Can H₅⁴⁺ as a piece of the face-centred cubic lattice hold together at any size?

Nuclei 1–5, each of charge 1, are fixed at (0,0,0), (1,1,0), (1,2,1), (2,2,2) and (3,3,2), in units of a/√2. An electron in ℝ³, at distances r₁, …, r₅ from them, has H = −½Δ − 1/r₁ − … − 1/r₅ in atomic units. Does its ground energy E(a), plus the nuclear repulsion, ever fall below hydrogen's −0.5? If the charges are multiplied by t, below which t* does some size fall under the scaled atom's −0.5t²?

Bounds are rounded outwards (lower ones down, upper ones up), with coefficients of −1/a² rounded up and sizes after "up to" rounded down. The gap comes from the printed bounds.

The point group C₂ makes the sites within {1,5} and {2,4} equivalent. The repulsion is u/a with u = 4/1 + 3/1.73 + 2/2.45 + 1/3.32, which with exact distances is between 6.85 and 6.86. So H₅⁴⁺ can be bound only where B = a(−0.5 − E) exceeds u.

Large a. For any vector field F, ‖∇ψ + Fψ‖² ≥ 0 shows that E is above the least value of W = potential + ½div F − ½F². Take F radial, of size Z(1 − r²/(0.5a)²), within 0.5a of each nucleus Z, and zero elsewhere. There the other charges Z′, at distances xa, attract by at most Φ/a + Gr/a², with Φ = Σ Z′/x and G = Σ Z′/(x(x − 0.5)). So W ≥ −Z²/2 − Φ/a − Gr/a² + (Z²r²/2 − 2Zr)/(0.5a)². Minimizing over r leaves −Z²/2 − Φ/a − (2 + 0.25G/Z)²/(0.5a²). Outside, W is harmonic, and it jumps up on leaving a sphere, so it is no lower. With exact distances and Φ and G rounded up, E is above the least of these:
site 1: Φ = 1/1 + 1/1.73 + 1/2.45 + 1/3.32 ≈ 2.29 and G = 1/(1×0.5) + 1/(1.73×1.23) + 1/(2.45×1.95) + 1/(3.32×2.82) ≈ 2.79, giving −0.5 − 2.29/a − 14.6/a²;
site 2: Φ = 2/1 + 1/1.73 + 1/2.45 ≈ 2.99 and G = 2/(1×0.5) + 1/(1.73×1.23) + 1/(2.45×1.95) ≈ 4.68, giving −0.5 − 2.99/a − 20.1/a²;
site 3: Φ = 2/1 + 2/1.73 ≈ 3.16 and G = 2/(1×0.5) + 2/(1.73×1.23) ≈ 4.94, giving −0.5 − 3.16/a − 21/a².

Small a. E rises with a (Lieb–Simon) from the united atom's −12.5, so B ≤ u up to a = 6.85/12 ≥ 0.57. Birman–Schwinger floors carry that on. They keep 4 shells of Sturmians a site, and overstate the attraction by giving all later shells the next one's strength, 1/5:
E(0.57) ≥ −5.11 covers a ≤ 6.85/4.61, so up to 1.4.
E(1.4) ≥ −2.88 covers a ≤ 6.85/2.38, so up to 2.8.
E(2.8) ≥ −1.89 covers a ≤ 6.85/1.39, so up to 4.9.
E(4.9) ≥ −1.64 covers a ≤ 6.85/1.14, so up to 6.
From 6 on, the large-a formula gives B ≤ 6.7 ≤ 6.85. So no size of this H₅⁴⁺ is bound. With 1, 2 and 3 shells the steps only get to 1.6, 3 and 4.5. It takes 4 steps with 4 shells (0.1 s) and 4 steps with 6 shells (0.4 s).

Charges times t, at size a/t, have t² times the energy and t³ times the repulsion, so t* = sup B/u. (Below it the cluster beats one atom and bare nuclei, though it may still break up in other ways.) The floors below use 10 shells, or where starred Neumann bracketing with a sphere around each nucleus. Between rows E rises, and a²E lies above its chord, being a minimum of functions linear in a. That gives a ceiling on B throughout the stretch from the row before. The last column, from Gaussians, is uncertified.
a | E ≥ | B ≤ | B ≤, throughout | B ≈
0.5 | −5.484 | 2.50 | 2.75 | 2.49
1 | −3.564 | 3.07 | 3.07 | 3.06
1.5 | −2.694 | 3.30 | 3.30 | 3.29
2 | −2.193 | 3.39 | 3.39 | 3.38
2.5 | −1.868 | 3.42 | 3.43 | 3.40
3 | −1.640 | 3.42 | 3.44 | 3.39
4 | −1.350 | 3.40 | 3.45 | 3.32
5 | −1.182 | 3.41 | 3.44 | 3.25
6 | −1.083 | 3.50 | 3.50 | 3.20
8 | −0.9889 | 3.92 | 3.92 | 3.16
10 | −0.9530 | 4.53 | 4.53 | 3.16
12 | −0.8992* | 4.80 | 4.80 | 3.16
15 | −0.8024* | 4.54 | 4.80 | 3.16
Beyond 15, the large-a formula gives B ≤ 4.56. At a = 2.5 a Sturmian trial function has E ≤ −1.848, so B reaches 3.37. The ceiling 4.8 comes from 12 ≤ a ≤ 15, where B is really about 3.16, so most of the slack there is in the floors. So 3.37/6.86 ≤ t* ≤ 4.8/6.85, or t* is in [0.491, 0.701], a gap of 43% of the lower end.